Shooting with a truncated series for a quartic-plus-sextic potential in five dimensions

(a) A particle in five dimensions has H = −∇² + V with V = r⁶/2 + r⁴/2 (ħ²/2m = 1). E₀ is its lowest energy. Enclose E₀ with a few terms of a Taylor series.
(b) E₀ is its lowest energy with angular momentum ℓ = 1. The rest is as in (a).

(a) The ground state has no node, so work among radial states. Here ∇²ψ = ψ″ + 4ψ′/r, with weight r⁴.

Solve (H − E)Pφ = 0 by a series P = Σcₙrⁿ with c₀ = 1, and cut it off, leaving (H − E)Pφ = Rφ. If P > 0 and R ≥ 0, Barta's inequality gives E₀ ≥ E. If R ≤ 0 up to a first zero of P, then Pφ cut off there is a trial state, and E₀ ≤ E.

With E = 7 and φ = e^(−3r²/2), n(n + 3)cₙ = (6n − 4)cₙ₋₂ − 9cₙ₋₄ + (1/2)cₙ₋₆ + (1/2)cₙ₋₈. So c₂ = 8/10 = 4/5 and c₄ = (16 − 9)/28 = 1/4. Stopping there,
  P = r⁴/4 + 4r²/5 + 1 > 0
  R = r¹⁰/8 + 21r⁸/40 − 27r⁶/20 + 13r⁴/10 = r⁴(r² − 1)²(r²/8 + 31/40) + 3r⁶/40 + 21r⁴/40 ≥ 0
so E₀ ≥ 7.

With E = 17/2 and φ = e^(−5r²/4), n(n + 3)cₙ = (5n − 6)cₙ₋₂ − (25/4)cₙ₋₄ + (1/2)cₙ₋₆ + (1/2)cₙ₋₈. So c₂ = 4/10 = 2/5, c₄ = (28/5 − 25/4)/28 = −13/560 and c₆ = (−39/70 − 5/2 + 1/2)/54 = −179/3780. Stopping there,
  P(2) = 1 + 8/5 − 13/35 − 2864/945 < 0
  −R = 179r¹²/7560 + 1067r¹⁰/30240 − 14647r⁸/30240 + 9253r⁶/12096 = r⁶(r² − 2)²(179r²/7560 + 3931/30240) + r⁶(4939/20160 − 1787r²/30240) ≥ 0 up to r = 2
so E₀ ≤ 17/2 = 8.5.

So 7.00 ≤ E₀ ≤ 8.50, a gap of 19% of the zero-point energy. Numerically (uncertified) E₀ ≈ 7.985. On the same scale the lower bound misses it by 12%, and the upper by 6.4%.

(b) Writing ψ = rYf(r), with Y a spherical harmonic, makes f a radial function in 7 dimensions, with ∇²f = f″ + 6f′/r and weight r⁶.

With E = 11 and φ = e^(−3r²/2), n(n + 5)cₙ = (6n − 2)cₙ₋₂ − 9cₙ₋₄ + (1/2)cₙ₋₆ + (1/2)cₙ₋₈. So c₂ = 10/14 = 5/7 and c₄ = (110/7 − 9)/36 = 47/252. Stopping there,
  P = 47r⁴/252 + 5r²/7 + 1 > 0
  R = 47r¹⁰/504 + 227r⁸/504 − 23r⁶/28 + 26r⁴/63 = (4761/11648)r⁴(r² − 208/207)² + 47r¹⁰/504 + 4367r⁸/104832 ≥ 0
so E₀ ≥ 11.

With E = 14 and φ = e^(−r²), n(n + 5)cₙ = (4n − 8)cₙ₋₂ − 4cₙ₋₄ + (1/2)cₙ₋₆ + (1/2)cₙ₋₈. So c₂ = 0/14 = 0 and c₄ = (−4)/36 = −1/9. Stopping there,
  P(2) = 1 − 16/9 < 0
  −R = r¹⁰/18 + r⁸/18 − 17r⁶/18 + 23r⁴/18 = r⁴(r² − 2)²(r²/18 + 19/72) + (1/72)r⁴(4 − r²)² ≥ 0 up to r = 2
so E₀ ≤ 14.

So 11.0 ≤ E₀ ≤ 14.0, a gap of 24% of the height above the bottom of the well. Numerically (uncertified) E₀ ≈ 12.47. On the same scale the lower bound misses it by 12%, and the upper by 12%.